6 + 4 unequal charges on the sphere S² with the logarithmic repulsion −ln r

10 classical particles lie on the unit sphere in ℝ³: 6 of kind A with charge q = 1 and 4 of kind B with charge q = 2. A pair at chord distance r has the energy qq′ times −ln r. Enclose the lowest total energy E₀.

Bounds are rounded outwards (lower ones down, upper ones up). Unless stated otherwise, gaps come from the printed bounds.

With t = x·y = 1 − r²/2, two unit charges have f(t) = −½ ln(2 − 2t). The zonal polynomials of S² are P₁ = t, P₂ = (3t² − 1)/2, P₃ = (5t³ − 3t)/2, P₄ = (35t⁴ − 30t² + 3)/8, … By the addition theorem, Σ_ij z_i z_j P_k(t_ij) ≥ 0 for any weights z.

First take z = q. Then any h = Σ c_k P_k ≤ f with c₁, c₂, … ≥ 0 gives E₀ ≥ [196c₀ − 22h(1)]/2, as Σq = 14 and Σq² = 22. That is the Delsarte–Yudin problem for M = 98/11 ≈ 8.909 equal particles. If their low multipoles vanished, a particle's partners would have Σ t^j = M⟨t^j⟩ − 1, with the uniform average ⟨t^j⟩, that is −1, 1.9697, −1, 0.7818, … The best h of degree m touches f at the nodes t of their Gauss or Radau rule, with weights w, and proves 11 Σ w f. The table uses the unrounded t and w.
m | t (w) | f(t) | lower bound
1 | −0.126 (7.91) | −0.4061 | −35.34
2 | −1 (1.85), 0.140 (6.06) | −0.6931, −0.2710 | −32.17
3 | −0.693 (3.33), 0.285 (4.58) | −0.6097, −0.1787 | −31.333

A single h touches f at the same t for all pairs, whatever their charges. Instead give pairs of the kinds a and b their own h_ab = c_ab + Σ G_k[a, b] P_k ≤ f. If the matrices G_k are positive semidefinite, each multipole term T_k = ½ Σ_ij q_i q_j G_k[a_i, a_j] P_k(t_ij) is nonnegative, and E is a constant plus Σ_pairs qq′(f − h_ab) + Σ T_k. A certificate of degree 4, checked in interval arithmetic, is
h_AA = −0.23485 + 0.6394 P₁ + 0.2553 P₂ + 0.1031 P₃ + 0.0289 P₄
h_AB = −0.25068 + 0.596 P₁ + 0.2028 P₂ + 0.0599 P₃ + 0.0078 P₄
h_BB = −0.26692 + 0.5556 P₁ + 0.1612 P₂ + 0.0349 P₃ + 0.0022 P₄
The G_k pass an exact positivity test, with determinants 3.5×10⁻⁵, 2.7×10⁻⁵, 1.0×10⁻⁵, 2.7×10⁻⁶. The constant is qq′c_ab for each pair, less ½q² Σ_k G_k[a, a] for each particle:
E₀ ≥ 15 × (−0.23485) + 48 × (−0.25068) + 24 × (−0.26692) − 3 × 1.0267 − 8 × 0.7539 = −31.07277.

Semidefinite programs give the best certificates. The middle columns are the dual optimum's nearest shell with at least 0.05 partners, as t (partners), and are uncertified.
degree | A around A | A around B | B around B | lower bound | seconds
1 | −0.03 (5) | −0.115 (6) | −0.208 (3) | −35.27 | 0.07
2 | 0.285 (4.35) | 0.154 (4.1) | 0.004 (2.67) | −32.06 | 0.1
4 | 0.539 (2.33) | 0.306 (3.43) | 0.066 (2.09) | −31.0676 | 0.2
5 | 0.521 (2.39) | 0.324 (3.27) | 0.084 (2) | −31.0477 | 0.2
9 | 0.521 (2.53) | 0.322 (3.11) | 0.104 (2.04) | −31.0429 | 0.5
16 | 0.521 (2.45) | 0.322 (3.19) | 0.104 (1.98) | −31.0427 | 0.8

The best of 800 numerical descents (point group Cs) has its nearest pairs in these ranges (up to four in a row).
pairs | t (partners) | energy of all such pairs
A around A | 0.6 to 0.55 (1.67), 0.4 (0.67), −0.17 (0.67), −0.27 (0.33) | −4.0414
A around B | 0.37 to 0.32 (2.75), 0.15 (0.5), −0.38 (0.5), −0.56 to −0.58 (0.75) | −17.1607
B around B | 0.14 to 0.09 (1.5), 0.03 (0.5), −0.75 (1) | −9.8080
So −31.0427 ≤ E₀ ≤ −31.0101. Relative to the correlation energy (the 14.21 saved over random positions), the gap is 2.3% with a single h of degree 3, and with matrices 30% at degree 1, 7.4% at 2, 0.40% at 4, 0.26% at 5, 0.23% at 9 and 0.23% at 16.

From unrounded values, the last gap comes from f − h on AB pairs (22%), f − h on AA pairs (21%), T₄ (15%), T₅ (12%) and other terms, each no larger (30% in all). In the degree-16 certificate, the top eigenvectors of G₁, G₂, …, times the charges, weight a B 1.85, 1.54, 1.06, 0.38 times as much as an A, against the charge ratio 2.